Three-index conditions on a few orbitals: SiCSi with Si1–C–Si2 at 120°, (8e, 8o)

The model geometry is linear, with these bond lengths in Å: each Si–C 1.70. From there the angle Si1–C–Si2 is set to 120°. H is the Coulomb Hamiltonian of 8 electrons in the 8 natural orbitals of a ¹A₁ CASSCF/cc-pVDZ solution, with 13 inner orbitals (6 a₁, 1 a₂, 1 b₁, 5 b₂) kept full. This finite model is defined by its integrals in double precision, and its lower bounds say nothing about the continuum.

Orbitals (C2v labels; main atomic weights):
1 (b₂): nonbonding; Si 3s 70%, Si 3p 30%
2 (a₁): nonbonding; Si 3s 70%, Si 3p 26%
3 (b₁): π(Si–C); C 2p 52%, Si 3p 47%
4 (a₁): in-plane π(Si–C); C 2p 47%, Si 3p 44%
5 (a₁): in-plane π*(Si–C); Si 3p 55%, C 2p 42%
6 (a₂): nonbonding π; Si 3p 99%
7 (b₁): π*(Si–C); Si 3p 52%, C 2p 47%
8 (b₂): nonbonding; Si 3p 97%

The determinant Φ with occupations |22220000⟩ lies at −615.6142 hartree. E is H's lowest singlet eigenvalue, in millihartree (mEh) from there, and −E will be called the correlation energy. On which orbitals must T1 and T2′ be imposed to mend the DQG lower bound?

Energy bounds are rounded outwards (lower ones down, upper ones up). The gaps and percentages that follow come from the printed numbers.

⟨H⟩ is linear in the one- and two-electron density matrices (the moments), so its minimum under conditions that every state obeys is a lower bound, here certified in interval arithmetic. The minimizing moments are called the optimum. With annihilators a, occupations n = a†a and their total N, ⟨B†B⟩ ≥ 0 for any linear combination B of monomials aa (D), a†a† (Q) or a†a (G). For aaa (T1) or a†aa (T2), the three-electron terms cancel in ⟨B†B + BB†⟩ ≥ 0. T2′ is ⟨B†B + CC†⟩ ≥ 0, where C is of type a†aa and B adds single annihilators to it. The moments are spin-invariant, and obey the sum rules ⟨X(N − 8)⟩ = ⟨XS_z⟩ = 0 for X = 1 or a†a.

Full CI (468 ¹A₁ functions) gives a state Ψ with the leading weights |22220000⟩ 0.883, |22202000⟩ 0.018, |22111010⟩ 0.018, |22110101⟩ 0.013, |22020020⟩ 0.010, |11220110⟩ 0.0082 and occupations 1.961, 1.957, 1.922, 1.911, 0.076, 0.061, 0.059, 0.053. Ψ proves E ≤ −87.197 and is numerically exact, so a lower bound's gap to that is its own slack. DQG gives E ≥ −119.1 in 0.1 s, a gap of 31.903 mEh, or 37% of the correlation energy.

Restricted to k orbitals, T1 and T2′ are matrices with one row for each operator, or k(2k² − k + 1) spin-adapted rows. The DQG optimum, with (uncertified) occupations 1.919, 1.917, 1.900, 1.892, 0.101, 0.100, 0.084, 0.087, violates them by over 10⁻⁵ on 12 of the 28 pairs, 54 of the 56 triples and 70 of the 70 quadruples of orbitals. An eigenvalue is the least value of a condition's mean square over B with coefficients of norm 1. Each line below adds the conditions on one of the most violated sets to DQG, or on all sets of a size at once, as separate matrices.
orbitals | rows | lowest eigenvalue | E ≥ | DQG gap closed
{3,5} | 14 | −0.012 | −119.0 | 0.3%
{2,4} | 14 | −0.011 | −118.9 | 0.6%
{1,4,5} | 48 | −0.025 | −118.7 | 1.3%
{2,3,4} | 48 | −0.021 | −118.6 | 1.6%
{1,3,7} | 48 | −0.019 | −118.8 | 0.9%
{1,4,5,8} | 116 | −0.030 | −117.8 | 4.1%
{1,2,4,5} | 116 | −0.029 | −117.5 | 5.0%
{1,4,5,6} | 116 | −0.028 | −118.4 | 2.2%
{1,3,4,5} | 116 | −0.026 | −118.4 | 2.2%
all pairs | 392 | – | −118.5 | 1.9%
all triples | 2688 | – | −115.1 | 13%
all quadruples | 8120 | – | −109.4 | 30%

Now grow the best of those quadruples, 1, 2 [nonbonding], 4 [in-plane π(Si–C)] and 5 [in-plane π*(Si–C)], by adding each time the orbital that exposes the lowest eigenvalue. The DQG optimum violates T1 on the set. Take B₁ = a₄↓a₄↑a₁↑ and B₂ = a₅↓a₅↑a₁↑ (braces are anticommutators).
rounded mean of | Ψ | DQG
{B₁†, B₁} = n₁↑n₄↑n₄↓ + (1−n₁↑)(1−n₄↑)(1−n₄↓) = 1 − n₁↑ − n₄↑ − n₄↓ + n₁↑n₄↑ + n₁↑n₄↓ + n₄↑n₄↓ | 0.919 | 0.954
{B₂†, B₂} = n₁↑n₅↑n₅↓ + (1−n₁↑)(1−n₅↑)(1−n₅↓) | 0.036 | 0.022
{B₁†, B₂} = [n₁↑ + (1−n₁↑)]a†₄↑a†₄↓a₅↓a₅↑ = a†₄↑a†₄↓a₅↓a₅↑ | −0.135 | −0.164
In the last column the cross term's size exceeds the Cauchy–Schwarz limit √(0.954×0.022) = 0.145. For B = B₁ + 5B₂, ⟨B†B + BB†⟩ = 0.954 + 25×0.022 − 10×0.164 = −0.136, against 0.469 in Ψ.
The DQG optimum violates T2′ on the set. Take B₁ = a†₁↓a₅↓a₅↑ and B₂ = a†₁↓a₄↓a₄↑.
rounded mean of | Ψ | DQG
{B₁†, B₁} = (1−n₁↓)n₅↑n₅↓ + n₁↓(1−n₅↑)(1−n₅↓) = n₁↓ − n₁↓n₅↑ − n₁↓n₅↓ + n₅↑n₅↓ | 0.934 | 0.953
{B₂†, B₂} = (1−n₁↓)n₄↑n₄↓ + n₁↓(1−n₄↑)(1−n₄↓) | 0.044 | 0.015
{B₁†, B₂} = [(1−n₁↓) + n₁↓]a†₅↑a†₅↓a₄↓a₄↑ = a†₅↑a†₅↓a₄↓a₄↑ | −0.135 | −0.164
In the last column the cross term's size exceeds the Cauchy–Schwarz limit √(0.953×0.015) = 0.120. For B = B₁ + 5B₂, ⟨B†B + BB†⟩ = 0.953 + 25×0.015 − 10×0.164 = −0.312, against 0.684 in Ψ. With 116 rows on {1,2,4,5} (0.1 s), E ≥ −117.5: 5.0% of the DQG gap is closed.

Adding orbital 3, 6, 7 or 8 would expose an eigenvalue of −0.018, −0.020, −0.016 or −0.024, so 8 [nonbonding] is next. The previous optimum violates T1 on the enlarged set. Take B₁ = a₅↑a₄↑a₁↑ and B₂ = a₈↑a₄↑a₂↑.
rounded mean of | Ψ | optimum
{B₁†, B₁} = n₁↑n₄↑n₅↑ + (1−n₁↑)(1−n₄↑)(1−n₅↑) = 1 − n₁↑ − n₄↑ − n₅↑ + n₁↑n₄↑ + n₁↑n₅↑ + n₄↑n₅↑ | 0.005 | 0.007
{B₂†, B₂} = n₂↑n₄↑n₈↑ + (1−n₂↑)(1−n₄↑)(1−n₈↑) | 0.007 | 0.007
{B₁†, B₂} = [n₄↑ + (1−n₄↑)]a†₁↑a†₅↑a₈↑a₂↑ = a†₁↑a†₅↑a₈↑a₂↑ | 0.005 | 0.016
In the last column the cross term's size exceeds the Cauchy–Schwarz limit √(0.007×0.007) = 0.007. For B = B₁ − B₂, ⟨B†B + BB†⟩ = 0.007 + 0.007 − 2×0.016 = −0.018, against 0.002 in Ψ.
The previous optimum violates T2′ on the enlarged set. Take B₁ = a†₅↓a₈↑a₁↑ and B₂ = a†₁↓a₂↑a₁↑.
rounded mean of | Ψ | optimum
{B₁†, B₁} = n₁↑(1−n₅↓)n₈↑ + (1−n₁↑)n₅↓(1−n₈↑) = n₅↓ − n₁↑n₅↓ + n₁↑n₈↑ − n₅↓n₈↑ | 0.0173 | 0.0126
{B₂†, B₂} = n₁↑(1−n₁↓)n₂↑ + (1−n₁↑)n₁↓(1−n₂↑) | 0.0003 | 0.0004
{B₁†, B₂} = [n₁↑ + (1−n₁↑)]a†₁↓a†₈↑a₅↓a₂↑ = a†₁↓a†₈↑a₅↓a₂↑ | −0.0006 | −0.0070
In the last column the cross term's size exceeds the Cauchy–Schwarz limit √(0.0126×0.0004) = 0.0022. For B = B₁ + 2B₂, ⟨B†B + BB†⟩ = 0.0126 + 4×0.0004 − 4×0.0070 = −0.0138, against 0.0161 in Ψ. With 230 rows on {1,2,4,5,8} (0.2 s), E ≥ −113.3: 18% of the DQG gap is closed.

Adding orbital 3, 6 or 7 would expose an eigenvalue of −0.023, −0.017 or −0.018, so 3 [π(Si–C)] is next. The previous optimum violates T1 on the enlarged set. Take B₁ = a₅↑a₄↑a₃↓ and B₂ = a₅↓a₄↑a₃↑.
rounded mean of | Ψ | optimum
{B₁†, B₁} = n₃↓n₄↑n₅↑ + (1−n₃↓)(1−n₄↑)(1−n₅↑) = 1 − n₃↓ − n₄↑ − n₅↑ + n₃↓n₄↑ + n₃↓n₅↑ + n₄↑n₅↑ | 0.0121 | 0.0095
{B₂†, B₂} = n₃↑n₄↑n₅↓ + (1−n₃↑)(1−n₄↑)(1−n₅↓) | 0.0163 | 0.0044
{B₁†, B₂} = [n₄↑ + (1−n₄↑)]a†₃↓a†₅↑a₅↓a₃↑ = a†₃↓a†₅↑a₅↓a₃↑ | 0.0027 | 0.0091
In the last column the cross term's size exceeds the Cauchy–Schwarz limit √(0.0095×0.0044) = 0.0065. For B = B₁ − B₂, ⟨B†B + BB†⟩ = 0.0095 + 0.0044 − 2×0.0091 = −0.0043, against 0.0230 in Ψ.
The previous optimum violates T2′ on the enlarged set. Take B₁ = a†₅↓a₅↑a₄↑ and B₂ = a†₃↓a₄↑a₃↑.
rounded mean of | Ψ | optimum
{B₁†, B₁} = n₄↑n₅↑(1−n₅↓) + (1−n₄↑)(1−n₅↑)n₅↓ = n₅↓ + n₄↑n₅↑ − n₄↑n₅↓ − n₅↑n₅↓ | 0.006 | 0.008
{B₂†, B₂} = n₃↑(1−n₃↓)n₄↑ + (1−n₃↑)n₃↓(1−n₄↑) | 0.014 | 0.000
{B₁†, B₂} = −[n₄↑ + (1−n₄↑)]a†₃↓a†₅↑a₅↓a₃↑ = −a†₃↓a†₅↑a₅↓a₃↑ | −0.003 | −0.009
In the last column B₂ has a mean square of about zero, which by Cauchy–Schwarz leaves no room for such a cross term. For B = B₁ + B₂, ⟨B†B + BB†⟩ = 0.008 + 0.000 − 2×0.009 = −0.010, against 0.014 in Ψ. With 402 rows on {1,2,3,4,5,8} (0.3 s), E ≥ −110.9: 26% of the DQG gap is closed.

Adding orbital 6 or 7 would expose an eigenvalue of −0.033 or −0.024, so 6 [nonbonding π] is next. With 644 rows on {1,2,3,4,5,6,8} (0.6 s), E ≥ −105.32: 43% of the DQG gap is closed.

Orbital 7 [π*(Si–C)] comes last. With 968 rows on {1,2,3,4,5,6,7,8} (1.3 s), E ≥ −88.759: 95% of the DQG gap is closed, and 1.562 mEh (1.8% of the correlation energy) is left.

Leaving one orbital out loses part of the full gain, from DQG to T1 and T2′ on all orbitals:
orbital | occupation in Ψ | E ≥ | share of the full gain lost
1 [nonbonding] | 1.961 | −103.49 | 49%
2 [nonbonding] | 1.957 | −106.15 | 57%
3 [π(Si–C)] | 1.922 | −104.76 | 53%
4 [in-plane π(Si–C)] | 1.911 | −105.11 | 54%
5 [in-plane π*(Si–C)] | 0.076 | −104.93 | 53%
6 [nonbonding π] | 0.061 | −103.80 | 50%
7 [π*(Si–C)] | 0.059 | −105.32 | 55%
8 [nonbonding] | 0.053 | −103.35 | 48%